A sum of squares for a multi-spin Ising model in a transverse field on a graph of eight sites and twelve bonds

Each site has a spin ½ with Pauli matrices X, Y, Z, and a string is a product of these. Enclose the lowest eigenvalue E₀ of
  (a) H = −Z₃Z₆Z₈ − 3Z₃Z₇Z₈ − Z₆Z₇Z₈ − Z₃Z₆Z₇ − 5X₁ − 4X₂ − X₃ − 5X₄ − 5X₅ − 5X₆ − X₇ − X₈
  (b) H = Z₃Z₆Z₈ + Z₃Z₇Z₈ + Z₆Z₇Z₈ + Z₃Z₆Z₇ − X₁ − X₂ − X₃ − X₄ − X₅ − X₆ − X₇ − X₈

Bounds are rounded outwards (lower ones down, upper ones up). Unless stated otherwise, percentages come from the rounded numbers as printed.

(a) Giving each term its own lowest eigenvalue, E₀ ≥ −33. The aim is to write the energy as a constant plus squares A†A, whose means cannot be negative. H is unchanged by the site permutations (1 4 5)(3 7 8) and (1 4)(3 7). Average the ground state over the group that these generate, and write ≃ between operators that then have equal means. Then H ≃ −3Z₃Z₆Z₇ − 3Z₃Z₇Z₈ − 15X₁ − 4X₂ − 3X₃ − 5X₆. In A†A, two strings with real coefficients leave a cross term only if they commute, and a relative factor i reverses that. Take
  A₁ = 3 − 2Z₃Z₇Z₈ − 2X₈
    A₁² = 17 − 12Z₃Z₇Z₈ − 12X₈ ≃ 17 − 12Z₃Z₇Z₈ − 12X₃
  A₂ = 6 − 3Z₃Z₆Z₈ − 5X₆
    A₂² = 70 − 36Z₃Z₆Z₈ − 60X₆ ≃ 70 − 36Z₃Z₆Z₇ − 60X₆
Let W = 3A₁² + A₂², and compare it with the energy term by term:
operator | coefficient in W | in 12H
Z₃Z₆Z₇ | −36 | −36
Z₃Z₇Z₈ | 3·(−12) = −36 | −36
X₁ | 0 | −180
X₂ | 0 | −48
X₃ | 3·(−12) = −36 | −36
X₆ | −60 | −60
1 | 3·17 + 70 = 121 | 0
So 12H ≃ W − 121 − 180X₁ − 48X₂. As ⟨W⟩ ≥ 0 and no string's mean exceeds 1 in size, E₀ ≥ (−121 − 180 − 48)/12 = −349/12 ≥ −29.0834.

For an upper bound, start from the state with X₁ = X₂ = X₃ = X₄ = X₅ = X₆ = X₇ = X₈ = 1. With c = cos θ and s = sin θ, U = exp(iθG/2) has U†PU = cP + i·sPG if P anticommutes with G. Apply U for
  G = Y₃Z₇Z₈, c₁ = 21/29, s₁ = 20/29
Only products of the fixed strings have nonzero means in the starting state, so ⟨Z₃Z₆Z₈⟩ = ⟨Z₆Z₇Z₈⟩ = ⟨Z₃Z₆Z₇⟩ = 0, ⟨Z₃Z₇Z₈⟩ = s₁ = 20/29, ⟨X₁⟩ = ⟨X₂⟩ = ⟨X₄⟩ = ⟨X₅⟩ = ⟨X₆⟩ = 1, ⟨X₃⟩ = ⟨X₇⟩ = ⟨X₈⟩ = c₁ = 21/29. This gives ⟨H⟩ = −3·(20/29) − 5 − 4 − 21/29 − 5 − 5 − 5 − 21/29 − 21/29 = −819/29 ≤ −28.2413.

Hence −29.0834 ≤ E₀ ≤ −28.2413, a gap of 3.0% of the trial energy's depth below the spectrum's mean (at 0). Numerically (uncertified) E₀ ≈ −28.5663, so the lower bound has 61% of the slack. Of the unrounded lower bound's slack in the ground state, in shares rounded to add up, the squares in turn hold 31%, 69%, and the leftover terms 0%.

(b) Term by term, E₀ ≥ −12. Average as before. Then H ≃ 3Z₃Z₆Z₇ + Z₃Z₇Z₈ − 3X₁ − X₂ − 3X₃ − X₆. Take
  A₁ = 9Z₃Z₆Z₈ − 3Z₃Z₇Z₈ − 5iZ₃Y₆Z₈ + iZ₆Y₇Z₈ + Z₃Z₇ + 4Z₇Z₈
    A₁†A₁ = 133 − 54Z₆Z₇ − 90X₆ + 18Z₆Z₇Z₈ + 72Z₃Z₆Z₇ − 6Z₃Z₆X₇ − 6Z₈ − 24Z₃ + 2Z₃Z₆X₇Z₈ + 8Z₆X₇ + 8Z₃Z₈ ≃ 133 − 54Z₃Z₆ − 90X₆ + 90Z₃Z₆Z₇ − 6Z₃Z₆X₇ − 30Z₃ + 2Z₃Z₆Z₇X₈ + 8X₃Z₆ + 8Z₃Z₇
  A₂ = 9 + 3Z₃Z₇Z₈ + 3Z₃Z₆Z₇ − 10X₃ + iY₃ + 3iY₃Z₆Z₈ − Z₃Z₈ + Z₆Z₈ + Z₇Z₈
    A₂†A₂ = 212 + 60Z₃Z₇Z₈ + 60Z₃Z₆Z₇ − 180X₃ − 18Z₃Z₈ + 42Z₆Z₈ + 18Z₇Z₈ + 4X₃Z₇Z₈ + 24X₃Z₆Z₇ − 6Z₇ + 26Z₃ − 6Z₆Z₇Z₈ + 66Z₃Z₆Z₈ − 20X₃Z₆Z₈ − 2X₃Z₈ − 6X₃Z₆ − 2Z₃Z₆ − 2Z₃Z₇ + 2Z₆Z₇ ≃ 212 + 60Z₃Z₇Z₈ + 120Z₃Z₆Z₇ − 180X₃ − 2Z₃Z₇ + 42Z₃Z₆ + 4Z₃Z₇X₈ + 4Z₃Z₆X₇ + 20Z₃ − 2Z₃X₇ − 6X₃Z₆
Let W = 2A₁†A₁ + 3A₂†A₂:
operator | in W | in 180H
Z₃Z₆Z₇ | 2·90 + 3·120 = 540 | 540
Z₃Z₇Z₈ | 3·60 = 180 | 180
X₁ | 0 | −540
X₂ | 0 | −180
X₃ | 3·(−180) = −540 | −540
X₆ | 2·(−90) = −180 | −180
Z₃Z₆ | 2·(−54) + 3·42 = 18 | 0
Z₃Z₆X₇ | 2·(−6) + 3·4 = 0 | 0
Z₃ | 2·(−30) + 3·20 = 0 | 0
Z₃Z₆Z₇X₈ | 2·2 = 4 | 0
X₃Z₆ | 2·8 + 3·(−6) = −2 | 0
Z₃Z₇ | 2·8 + 3·(−2) = 10 | 0
Z₃Z₇X₈ | 3·4 = 12 | 0
Z₃X₇ | 3·(−2) = −6 | 0
1 | 2·133 + 3·212 = 902 | 0
So 180H ≃ W − 902 − 540X₁ − 180X₂ − 18Z₃Z₆ − 4Z₃Z₆Z₇X₈ + 2X₃Z₆ − 10Z₃Z₇ − 12Z₃Z₇X₈ + 6Z₃X₇. Thus E₀ ≥ (−902 − 540 − 180 − 18 − 4 − 2 − 10 − 12 − 6)/180 = −93/10 = −9.3.

For an upper bound, take these blocks side by side (unnormalized, with Z = 1 on ↑):
  |↑⟩ + |↓⟩ on site 1, with ⟨X₁⟩ = 1
  |↑⟩ + |↓⟩ on site 2, with ⟨X₂⟩ = 1
  |↑⟩ + 5|↓⟩ on site 3, with ⟨X₃⟩ = 5/13, ⟨Z₃⟩ = −12/13
  |↑⟩ + |↓⟩ on site 4, with ⟨X₄⟩ = 1
  |↑⟩ + |↓⟩ on site 5, with ⟨X₅⟩ = 1
  |↑↑↑⟩ + |↑↑↓⟩ + |↑↓↑⟩ + |↑↓↓⟩ + |↓↑↑⟩ + |↓↑↓⟩ + |↓↓↑⟩ + 5|↓↓↓⟩ on sites 6, 7 and 8, with ⟨X₆⟩ = ⟨X₇⟩ = ⟨X₈⟩ = 1/2, ⟨Z₆Z₇⟩ = ⟨Z₆Z₈⟩ = ⟨Z₇Z₈⟩ = 3/4, ⟨Z₆Z₇Z₈⟩ = −3/4
A term's mean is the product of its parts' means in the blocks. This gives ⟨H⟩ = (−12/13)·(3/4) + (−12/13)·(3/4) − 3/4 + (−12/13)·(3/4) − 1 − 1 − 5/13 − 1 − 1 − 1/2 − 1/2 − 1/2 = −453/52 ≤ −8.7115.

Hence −9.3 ≤ E₀ ≤ −8.7115, a gap of 6.8% of the trial energy's depth below the spectrum's mean (at 0). Numerically E₀ ≈ −8.8990, so the lower bound has 68% of the slack. The squares hold 29%, 26%, and the leftover terms 45%.